Bounds on the spin states of ions of spin 1/2 and 1 joined by a ligand at 100°

The cluster has five orbitals and seven electrons, with model parameters in eV:
- ion A: orbital d₁ at ε = −1; U = 5
- ligand L: orbitals x and y at ε = −6; U = 3, J = 0.6
- ion B: orbitals d₁ and d₂ at ε = −4.4; U = 5, J = 0.8
Each atom has Σ εᵢnᵢ + U Σ nᵢ↑nᵢ↓, plus Kanamori's (U − 5J/2)nᵢnⱼ − 2J Sᵢ·Sⱼ + J(c†ᵢ↑c†ᵢ↓cⱼ↓cⱼ↑ + h.c.) for each pair of its orbitals. The hopping −t Σσ (c†ᵢσ cⱼσ + h.c.) has t = 1.15 for A(d₁)–L(x); t = −1.15 for B(d₁)–L(x); t = 0.96 for A(d₁)–L(y) and B(d₁)–L(y).

E(S) is this finite model's lowest energy with total spin S, measured from −19.2 eV, the rounded minimum without hopping. Which spin is lowest, and how much of the Hilbert space does a proof need?

Bounds are rounded outwards (lower ones down, upper ones up, after a tiny safety margin that can shift even round values). Differences and percentages come from the printed numbers.

Write n(s) for an atom with n electrons and spin s. The atomic multiplets used below are
- A: 0(0) at 0; 1(1/2) at −1; 2(0) at 3
- L: 2(1) at −10.8; 2(0) at −9.6 and −8.4; 3(1/2) at −12; 4(0) at −12
- B: 1(1/2) at −4.4; 2(1) at −6.2; 2(0) at −4.6; 3(1/2) at −2.2

Sort the states of spin S into classes by the multiplet on each atom. If a state's parts have lengths xₖ, then ⟨H⟩ ≥ Σ fₖxₖ² − 2Σ τₖₗxₖxₗ, where fₖ is class k's atomic energy and τₖₗ, for l < k, is the norm of the hopping between two classes. So this comparison matrix's lowest eigenvalue bounds E(S) from below. H also conserves the parity of the electron count in each of {A(d₁), L(x), L(y), B(d₁)} and B(d₂), so each parity sector can have its own matrix, and E(S) is at least the least of their bounds. Numerically a lowest state lies in (even, odd) for S = 1/2 and 3/2. There the matrix has 10 classes for S = 1/2 and four classes for S = 3/2.

class | A L B | f | τ to earlier rows, S = 1/2 | τ to earlier rows, S = 3/2 | x² at the bound, S = 1/2 | true weight
1 | 1(1/2) 4(0) 2(1) | 0 | – | – | 0.601 | 0.816
2 | 1(1/2) 4(0) 2(0) | 1.6 | – | no such state | 0.069 | <10⁻⁵
3 | 1(1/2) 3(1/2) 3(1/2) | 4 | 1.50 to 1, 1.50 to 2 | 1.50 to 1 | 0.175 | 0.088
4 | 2(0) 3(1/2) 2(1) | 4 | 1.50 to 1 | 1.50 to 1 | 0.091 | 0.088
5 | 0(0) 4(0) 3(1/2) | 5 | 2.12 to 3 | no such state | 0.019 | 0.0004
6 | 2(0) 3(1/2) 2(0) | 5.6 | 1.50 to 2 | no such state | 0.011 | 0.00003
7 | 2(0) 4(0) 1(1/2) | 5.8 | 1.83 to 4, 1.06 to 6 | no such state | 0.009 | 0.0003
8 | 2(0) 2(1) 3(1/2) | 9.2 | 1.50 to 3, 0.749 to 4, 1.30 to 6 | 1.50 to 3, 1.50 to 4 | 0.009 | 0.002
9 | 2(0) 2(0) 3(1/2) | 10.4 | 1.50 to 3, 1.30 to 4, 0.749 to 6 | no such state | 0.009 | 0.005
10 | 2(0) 2(0) 3(1/2) | 11.6 | 1.50 to 3, 1.30 to 4, 0.749 to 6 | no such state | 0.007 | 0.0002

With their entries unrounded, the matrices' lowest eigenvalues are at least −1.3930 and −0.9872. Next, keep all states below a cut in f. Alone they give an upper bound. Keeping their coupling to the rest, whose own block is replaced by floors from its comparison matrix, gives a lower bound. For S = 1/2 the cuts keep 1, 3, 22, 26 and 38 of 40 states. The last row is a verified diagonalization, and the others took 0.09 s in all.

method | E(1/2) | E(3/2)
classes by charge alone | ≥ −1.6995 | ≥ −1.0032
classes by multiplet | ≥ −1.6609 | ≥ −1.0032
classes by multiplet and parity | ≥ −1.3930 | ≥ −0.9872
cut at 1 eV | [−1.393, 0.001] | [−0.988, 0.001]
cut at 3 eV | [−1.393, 0.001] | [−0.988, 0.001]
cut at 6 eV | [−0.9861, −0.9165] | [−0.9849, −0.9134]
cut at 10 eV | [−0.9861, −0.9351] | [−0.9849, −0.9848]
cut at 16 eV | [−0.9861, −0.9860] | [−0.9849, −0.9848]
all states | [−0.98603, −0.98602] | [−0.98489, −0.98488]

For S = 1/2 the multiplet bound in the sector shown misses the last row's upper end by 0.40698 eV, or 41% of |E(1/2)|, which measures the gain from hopping. Making the true state's couplings between classes all negative changes nothing, so the slack comes from its parts not attaining the norms and floors. The ground state is a doublet, and the quartet is 1.13 to 1.15 meV higher. Given its upper bound, the rows down to the cut at 6 eV already exclude the other spin shown.

With every hopping scaled, the bound by multiplet and parity and a numerical eigenvector give these brackets.

factor | E(1/2) | E(3/2) | width/|E(1/2)|
0.25 | [−0.0716, −0.0694] | [−0.06945, −0.06943] | 3.2%
0.5 | [−0.304, −0.270] | [−0.27026, −0.27003] | 13%
1.5 | [−3.192, −1.987] | [−1.9865, −1.9796] | 61%
2 | [−5.426, −3.183] | [−3.152, −3.138] | 70%